Intermediate Hamiltonians for the Hellmann pseudopotential in two dimensions

In the continuum in two dimensions, H = −½∇² + V(r) in atomic units, with V(r) = −1/r + 2e^(−0.1r)/r. Bound the lowest level E with |m| = 1 and with |m| = 2, by splitting off a solvable Coulomb Hamiltonian H₀ and projecting the rest on N functions. Errors, in brackets, are relative to the binding energy.

Bounds are rounded outwards (lower ones down, upper ones up), and the Sturmians' κ and Z in the safe direction. Errors come from the printed numbers.

Write H = H₀ + W with W > 0. By Cauchy–Schwarz, W ≥ Σ|i⟩(B⁻¹)ᵢⱼ⟨j| for any N functions, where Bᵢⱼ = ⟨i|1/W|j⟩. Bazley takes H₀'s lowest eigenstates, so the levels are bounded below by those of an N×N matrix, but capped at the first level of H₀ that is left out. Ritz's upper bound uses ⟨i|W|j⟩ in place of B⁻¹. Integrals and eigenvalues are enclosed in interval arithmetic, and errors are measured from the middle of a validated node count's interval. The tables give that matrix's lowest eigenvalue, the cap, and the resulting bounds.

For |m| = 1, −0.0294088449 < E < −0.0294088448, and the next level is between −0.020229 and −0.020228. The base potential −1.05/r leaves W = 0.05/r + 2e^(−0.1r)/r. H₀'s levels begin −0.245, −0.0882 and −0.045, and its first two reduced radial functions are r^(3/2) e^(−7r/10) and (1 − 7r/25)r^(3/2) e^(−21r/50). In the first, ⟨1/W⟩ ≈ 1.994983, whose inverse 0.501257 replaces ⟨W⟩ = 158389/202500 ≈ 0.782168. For N = 2, with normalized functions, B ≈ [[1.994983, −1.182890], [−1.182890, 11.30416]] and B⁻¹ ≈ [[0.534416, 0.0559223], [0.0559223, 0.0943148]].
N | matrix's lowest | cap | lower | Ritz | lower, next level
1 | 0.2563 | −0.0882 | −0.0882 (200%) | 0.538 (1930%) | −0.0882 (336%)
2 | −0.00452 | −0.045 | −0.0450 (53%) | 0.0270 (192%) | −0.0450 (122%)
3 | −0.030117 | −49/1800 | −0.03012 (2.4%) | −0.0257 (13%) | −0.0273 (35%)
4 | −0.029557 | −441/24200 | −0.02956 (0.51%) | −0.029325 (0.29%) | −0.0216 (6.8%)
6 | −0.0294623 | −0.0098 | −0.029463 (0.18%) | −0.029388 (0.071%) | −0.02055 (1.6%)
The cap sets the lower bound on E at N = 1 and 2.

The deeper base −1.8/r, tuned for N = 6, has the levels −0.72, −0.2592 and −162/1225. In its lowest state, ⟨1/W⟩ ≈ 0.688263, whose inverse 1.45293 replaces ⟨W⟩ = 2.0555776. For N = 2, with normalized functions, B ≈ [[0.688263, −0.308194], [−0.308194, 2.60640]] and B⁻¹ ≈ [[1.53416, 0.181407], [0.181407, 0.405122]].
N | matrix's lowest | cap | lower | Ritz | lower, next level
1 | 0.7329 | −0.2592 | −0.260 (784%) | 1.34 (4660%) | −0.260 (1190%)
2 | 0.0999 | −162/1225 | −0.133 (352%) | 0.157 (634%) | −0.133 (557%)
3 | −0.00523 | −0.08 | −0.0800 (172%) | 0.0077 (126%) | −0.0800 (295%)
4 | −0.02670 | −162/3025 | −0.0536 (82%) | −0.0243 (17%) | −0.0536 (165%)
6 | −0.0294088975 | −0.0288 | −0.029408898 (0.00018%) | −0.02940836 (0.0016%) | −0.0288 (42%)
The cap sets the lower bound on E at N = 1, 2, 3 and 4.

Bound Coulomb states are not complete, but the Sturmians Sₙ, which are r^(3/2) e^(−κr) times Laguerre polynomials orthonormal in the weight 1/r, are. With a base −Z/r, they make H₀ + ½κ² diagonal, with entries κ(n + 1.5) − Z for n = 0, 1, …. Projecting W on Sₙ/r then proves E ≥ −½κ² if that diagonal plus B⁻¹ is positive, and no omitted entry is negative. Any Z ≥ 1 keeps W positive, and Z is taken about as large as the omitted entries allow. The Ritz column uses its own κ, at which −½κ² is its result. For N = 1, κ = 0.42 and Z = 1.05 give the entries −0.42 and 0, and B⁻¹ ≈ 1.42007 lifts the first to 1.0. For N = 2, κ = 0.3 and Z = 1.05 give the entries −0.6, −0.3 and 0. Then B ≈ [[0.8241285, −0.2665264], [−0.2665264, 1.235754]], and the sum [[0.704386, 0.281329], [0.281329, 0.569899]] has determinant 0.32.
N | κ | Z | lower | Sturmian Ritz | time
1 | 0.42 | 1.05 | −0.0882 (200%) | −0.0095 (68%) | 50 ms
2 | 0.3 | 1.05 | −0.0450 (53%) | −0.0220 (25%) | 0.2 s
3 | 0.242617 | 1.09 | −0.029432 (0.079%) | −0.0280 (4.8%) | 0.3 s
4 | 0.2425308 | 1.33 | −0.0294106 (0.0060%) | −0.029374 (0.12%) | 0.3 s
6 | 0.242523623 | 1.81 | −0.0294088539 (0.000031%) | −0.029408782 (0.00021%) | 0.6 s
From below, six Sturmians beat the best result with six bound states.

For |m| = 2, −0.0259759333 < E < −0.0259759332, and the next level is between −0.01799518 and −0.01799517. With the base −1.05/r, H₀'s levels begin −0.0882, −0.045 and −49/1800, and its first two reduced radial functions are r^(5/2) e^(−21r/50) and (1 − 3r/25)r^(5/2) e^(−3r/10). In the first, ⟨1/W⟩ ≈ 8.11872, whose inverse 0.123172 replaces ⟨W⟩ ≈ 0.199868. For N = 2, with normalized functions, B ≈ [[8.11872, −6.38615], [−6.38615, 45.0364]] and B⁻¹ ≈ [[0.138635, 0.0196585], [0.0196585, 0.0249918]].
N | matrix's lowest | cap | lower | Ritz | lower, next level
1 | 0.03497 | −0.045 | −0.0450 (73%) | 0.112 (531%) | −0.0450 (150%)
2 | −0.025123 | −49/1800 | −0.0273 (5.1%) | −0.0153 (41%) | −0.0273 (52%)
3 | −0.02598406 | −441/24200 | −0.0259841 (0.031%) | −0.0259711 (0.019%) | −0.01823 (1.3%)
4 | −0.02597937 | −441/33800 | −0.0259794 (0.013%) | −0.0259746 (0.0051%) | −0.018013 (0.099%)
6 | −0.02597761 | −441/57800 | −0.0259777 (0.0068%) | −0.02597550 (0.0017%) | −0.0179996 (0.025%)
The cap sets the lower bound on E at N = 1 and 2.

The deeper base −1.9/r, tuned for N = 6, has the levels −0.2888, −361/2450 and −361/4050. In its lowest state, ⟨1/W⟩ ≈ 1.828216, whose inverse 0.546981 replaces ⟨W⟩ ≈ 0.715726. For N = 2, with normalized functions, B ≈ [[1.828216, −0.8401505], [−0.8401505, 5.290001]] and B⁻¹ ≈ [[0.590046, 0.0937102], [0.0937102, 0.203919]].
N | matrix's lowest | cap | lower | Ritz | lower, next level
1 | 0.2582 | −361/2450 | −0.148 (470%) | 0.427 (1740%) | −0.148 (722%)
2 | 0.02481 | −361/4050 | −0.0892 (243%) | 0.0505 (294%) | −0.0892 (396%)
3 | −0.01793 | −361/6050 | −0.0597 (130%) | −0.0127 (51%) | −0.0597 (232%)
4 | −0.025449 | −361/8450 | −0.0428 (65%) | −0.0248 (4.5%) | −0.0428 (138%)
6 | −0.0259759969 | −361/14450 | −0.025975997 (0.00025%) | −0.02597561 (0.0012%) | −0.0250 (39%)
The cap sets the lower bound on E at N = 1, 2, 3 and 4.

With Sturmians, the entries are κ(n + 2.5) − Z. For N = 1, κ = 0.3 and Z = 1.05 give the entries −0.3 and 0, and B⁻¹ ≈ 0.863667 lifts the first to 0.56. For N = 2, κ = 0.2334 and Z = 1.05 give the entries −0.4665, −0.2331 and 0.0003. Then B ≈ [[1.498474, −0.7759555], [−0.7759555, 2.570884]], and the sum [[0.324469, 0.238734], [0.238734, 0.227927]] has determinant 0.017.
N | κ | Z | lower | Sturmian Ritz | time
1 | 0.3 | 1.05 | −0.0450 (73%) | −0.0149 (43%) | 30 ms
2 | 0.2334 | 1.05 | −0.0273 (5.1%) | −0.0233 (10%) | 90 ms
3 | 0.227946 | 1.25 | −0.0259797 (0.015%) | −0.02583 (0.56%) | 0.2 s
4 | 0.22792992 | 1.48 | −0.025976025 (0.00035%) | −0.0259705 (0.021%) | 0.3 s
From below, these Sturmians don't beat the best result with six bound states.